Temple and Schur bounds for Cr₃V as a triangle with a dangling site

Sites 1, 2, 3 are Cr³⁺ (s = 3/2); site 4 is V⁴⁺ (s = 1/2). H = Σ J Sᵢ·Sⱼ over 4 bonds (model values, cm⁻¹):
J = 9 on 3–4
J = 6 on 1–2, 1–3, 2–3
Bound E(S), the lowest energy of total spin S, and find the ground state's spin.

Bounds are rounded outwards (lower ones down, upper ones up), and the terms of Schur's sum are rounded up. Errors and differences come from the printed numbers.

With S(…) summing spins, H is H₀ = 6 S₁·S₂ + 6 S(1,2,4)·S₃ plus V = 3 S₃·S₄. If S(1,2) and S(1,2,4) have spins a and b, H₀ has Kambe's levels ε = 3 a(a+1) − 3 b(b+1) + 3 S(S+1) − 33.75. Also 3 S₃·S₄ ≥ −3×(1/2)×(3/2 + 1) = −3.75.

By Weyl, a sector's nth level is at least its nth ε − 3.75; ρ is this bound for n = 2. Its first Kambe state has ⟨H⟩ = η ≥ E, where each bond of V adds J × projection factors × the dot product of the groups it joins. V's squared elements w to other states follow from 6j symbols, and only nonzero ones are listed. Temple gives E ≥ η − Σw/(ρ − η) if η < ρ. The Schur complement gives E ≥ L if L < ρ and Σ w/(ε − 3.75 − L) ≤ η − L.

S = 1, 6 multiplets: (a, b) = (2, 5/2) at ε = −36, (1, 3/2) at −33, (0, 1/2) at −30, (1, 1/2) at −24, …
  η = −36 + 3×(1/5)×(−21/4) = −39.15, and ρ = −36.75.
  To (2, 3/2) at −21: w = 3²×9/25 = 3.24
  Temple: E ≥ −39.15 − 3.24/2.4 ≥ −40.500, worse than Weyl's −39.75.
  Schur: L = −39.372 works, as 3.24/14.622 ≤ 0.2216 ≤ 0.222.

S = 0, 2 multiplets: (a, b) = (1, 3/2) at ε = −39, (2, 3/2) at −27.
  η = −39 + 3×(1/3)×(−15/4) = −42.75, and ρ = −30.75.
  Every w vanishes, so E = η.

Diagonalization certifies −39.312306 ≤ E(1) ≤ −39.312305. Errors from that upper end, relative to η − E ≈ −39.15 + 39.312305 = 0.162305, with Schur and Ritz keeping the lowest Kambe states exactly:
  Weyl: ≥ −39.75 (270%)
  Temple: ≥ −40.500 (732%)
  1 to 3 states: ≥ −39.372 (37%), ≤ −39.15 (100%)
  5 states: ≥ −39.312306 (<0.01%), ≤ −39.312305 (<0.01%)
Second-order perturbation theory, −39.15 − 3.24/15 ≈ −39.366, is too low by 33% of η − E.

For other spins Weyl gives E(2) ≥ −30.75 from (3, 7/2), E(3) ≥ −12.75 from (3, 7/2), E(4) ≥ 11.25 from (3, 7/2), and no less for the rest. So S = 0 is lowest, by between −39.312306 + 42.75 = 3.437694 and −39.312305 + 42.75 = 3.437695 cm⁻¹.